Moment hierarchy for the spin-2 Heisenberg model on the columnar dimer square lattice, J = (0.8, 0.3, 1)

Spins 2 sit on the infinite columnar dimer square lattice. Its 2D cell has two sites (A1, A2), and A2(−1,0) is A2 shifted by (−1,0) cells. Each cell's four bonds form three symmetry classes:
class 1, J₁ = 0.8: A1–A2 (making dimers)
class 2, J₂ = 0.3: A1–A2(−1,0) (making dimers)
class 3, J₃ = 1: A1–A1(0,1), A2–A2(0,1) (making chains)
H = Σ J Sᵢ·Sⱼ counts each bond once, with ħ = 1. Bound the ground-state energy per site, e.

Bounds and proved ranges are rounded outwards (lower ends down, upper ends up), and a tiny safety margin can shift even round values. Gaps and percentages come from the printed numbers.

Let c₁, c₂, c₃ be the means of ⟨S·S⟩ over each class. Then e = 0.4 c₁ + 0.15 c₂ + c₃. Squares give a first bound. Their four-spin terms cancel by S×S = iS, and an unbonded pair is given its extreme S·S.
Let S be A1's spin, and L₁ the spin of A2, L₂ the spin of A2(−1,0) and L₃ the sum over A1(0,1), A1(0,−1). For U = −7.03 S − 1.57 L₁ − 0.57 L₂ − 2L₃ + iS×(0.79 L₁ + 0.28 L₂ + L₃) and V = 14.06 + S·(0.79 L₁ + 0.28 L₂ + L₃),
  0 ≤ U†·U + V² = 494.209 + 52.2917 S·L₁ + 19.427 S·L₂ + 65.3 S·L₃ + 6.2095 L₁² + 4.4442 L₁·L₂ + 15.76 L₁·L₃ + 0.7953 L₂² + 5.64 L₂·L₃ + 10L₃².
On average S·L₁ = c₁, S·L₂ = c₂, S·L₃ = 2c₃, L₁² = 6, L₁·L₂ ≤ 4, L₁·L₃ ≤ 8, L₂² = 6, L₂·L₃ ≤ 8 and L₃² ≤ 20, so 52.2917 c₁ + 19.427 c₂ + 130.6 c₃ ≥ −925.2146.
Multiplying by 0.007649 gives e ≥ −7.07697 + R, with the remainder R = 0.00003 c₁ + 0.00141 c₂ + 0.00105 c₃ (rounded away from zero). Since c₁ ≥ −6, c₂ ≥ −6 and c₃ ≥ −6, R ≥ −0.01494. So e ≥ −7.0920.

Any state bounds e from above. These repeat a unit along the given cell vectors, perhaps with commuting or disjoint gates on top, so that interval arithmetic can evaluate them on the infinite lattice.
optimized unit | repeated by | e ≤
four unentangled spins | (1,0) (0,2) | −6.2 + 10⁻⁶
four spins with 8 commuting gates exp(−iθSᶻSᶻ), one a bond, in local axes | (1,0) (0,2) | −6.6575
four 6-site clusters | (2,−4) (1,4) | −6.5493
one 4-site cluster joined by two 2-site gates | (1,0) (0,2) | −6.7300

The matrix ⟨P†Q⟩ over any list of operators is positive semidefinite in every state. A ground state averaged over symmetries keeps its energy, so entries can be equated under translations and 4 point operations, and many vanish or coincide by spin symmetries and time reversal. Optimizing over the remaining entries, or moments, is a semidefinite program, whose dual certificate is verified in interval arithmetic. The list is centred on A1, with 1 included, and reach is the sum of an operator's sites' distances from the centre, in bonds. For example, with A1, A2, A2(−1,0) as sites 0 to 2, the matrix's real part, summed over components, includes
P \ Q | S₀ | S₁ | S₂ | iS₀×S₁ | iS₀×S₂
S₀ | 6 | c₁ | c₂ | −c₁ | −c₂
S₁ | c₁ | 6 | ⟨S₁·S₂⟩ | c₁ | 0
S₂ | c₂ | ⟨S₁·S₂⟩ | 6 | 0 | c₂
iS₀×S₁ | −c₁ | c₁ | 0 | 36 − c₁ − ⟨(S₀·S₁)²⟩ | 6⟨S₁·S₂⟩ − Re⟨(S₀·S₁)(S₀·S₂)⟩
iS₀×S₂ | −c₂ | 0 | c₂ | 6⟨S₁·S₂⟩ − Re⟨(S₀·S₁)(S₀·S₂)⟩ | 36 − c₂ − ⟨(S₀·S₂)²⟩

rung | operators added (how many) | moments | e ≥ | relative gap to −6.7300 | uncertified c₁, c₂, c₃ | seconds
1 | Sᵢ to reach 1 (5) | 7 | −9.3001 | 38% | −6.00, −6.00, −6.00 | <0.1
2 | Sᵢ to reach 4 (41) | 64 | −9.3001 | 38% | −6.00, −6.00, −6.00 | <0.1
3 | Sᵢ·Sⱼ on bonds to reach 5 (36) | 153 | −9.3001 | 38% | −6.00, −6.00, −6.00 | <0.1
4 | Sᵢ×Sⱼ on bonds to reach 5 (36) | 311 | −6.8743 | 2.1% | −4.41, −3.83, −4.54 | 0.2
5 | rank-2 SᵢSⱼ on bonds to reach 5 (36) | 311 | −6.8743 | 2.1% | −4.41, −3.83, −4.54 | 0.2
6 | products of spins two steps apart to reach 2 (42) | 667 | −6.8461 | 1.7% | −4.38, −3.79, −4.52 | 0.6
7 | three-spin products to reach 3 (72) | 1304 | −6.8301 | 1.5% | −4.38, −3.78, −4.51 | 2
8 | Sᵢ to reach 8 (145); Sᵢ·Sⱼ on bonds to reach 11 (144); Sᵢ×Sⱼ on bonds to reach 13 (196); rank-2 SᵢSⱼ on bonds to reach 11 (144); products of spins two steps apart to reach 6 (282); three-spin products to reach 4 (88) | 6743 | −6.8016 | 1.1% | −4.37, −3.74, −4.49 | 180
Rank 2 is the symmetric traceless part of the tensor product, and pairs two steps apart get all three products. Three-spin products live on connected triples, as Sᵢ(Sⱼ·Sₖ) and Sᵢ·(Sⱼ×Sₖ). The levels of a two-arm star require 2c₃ ≥ −10, but rungs 1, 2 and 3 have −12.00, −12.00 and −12.00. Rung 4 has −9.08.

Starting from rung 7's −6.8301, each group of operators is either dropped or extended by one shell, and the extensions' gains were used to choose rung 8:
operators | e ≥ if dropped | next reach (how many) | moments | e ≥ if extended
Sᵢ | −6.8846 | 5 (61) | 1549 | −6.8199
Sᵢ·Sⱼ on bonds | −6.8369 | 7 (64) | 1449 | −6.8300
Sᵢ×Sⱼ on bonds | −6.8730 | 7 (64) | 1592 | −6.8184
rank-2 SᵢSⱼ on bonds | −6.8301 | 7 (64) | 1737 | −6.8301
products of spins two steps apart | −6.8386 | 4 (138) | 1898 | −6.8278
three-spin products | −6.8461 | 4 (88) | 1526 | −6.8298
Dropping Sᵢ costs most, 0.0545 or 54% of that rung's gap. Of the extensions that were run, that of Sᵢ×Sⱼ on bonds gains most, 0.0117 or 12% of that rung's gap.

Rung 8 raises the −7.0920 worked out above to −6.8016, with a separate certificate that isn't printed. So −6.8016 ≤ e ≤ −6.7300, which is 0.5300 to 0.6016 below the unentangled state's −6.2. Quantum Monte Carlo on 960 sites at temperature 1/20 gives an uncertified −6.7801 ± 0.0016, 30% of the way from the lower bound to the upper. Minimizing and maximizing a mean under rung 7 and e ≤ −6.7300 bounds it too.
symmetry-averaged mean | rung 8, uncertified | best trial state | proved range
c₁ | −4.370 | −4.356 | −4.850 to −3.753
c₂ | −3.742 | −3.497 | −4.426 to −2.662
c₃ | −4.492 | −4.463 | −4.686 to −4.225
S·S on A1–A2(0,1) (2 steps) | 3.828 | not run | 3.447 to 3.979
S·S on A1–A2(−1,1) (2 steps) | 3.550 | not run | 2.585 to 3.934
S·S on A1–A1(1,1) (3 steps) | −3.462 | not run | −4.043 to −2.355
S·S on A1–A2(0,2) (3 steps) | −3.650 | not run | not run
S·S on A1–A1(1,2) (4 steps) | 3.417 | not run | not run

At other values of J₂, rung 7 and a state with commuting gates, its repeating unit and angles chosen afresh for each row, give these bounds, beside the rung's uncertified means:
J₂ | e ≥ | e ≤ | relative gap | c₁ | c₂ | c₃ | S·S on A1–A2(0,1)
−0.3 | −6.8115 | −6.6438 | 2.5% | −4.39 | 3.55 | −4.52 | 3.85
−0.1 | −6.4720 | −6.2743 | 3.2% | −4.42 | 3.15 | −4.55 | 3.83
0.1 | −6.4743 | −6.2759 | 3.2% | −4.42 | −3.23 | −4.54 | 3.83
0.5 | −7.2211 | −7.0534 | 2.4% | −4.34 | −4.03 | −4.48 | 3.84
0.7 | −7.6332 | −7.4617 | 2.3% | −4.30 | −4.20 | −4.44 | 3.82
1.1 | −8.5004 | −8.3092 | 2.3% | −4.21 | −4.45 | −4.37 | 3.78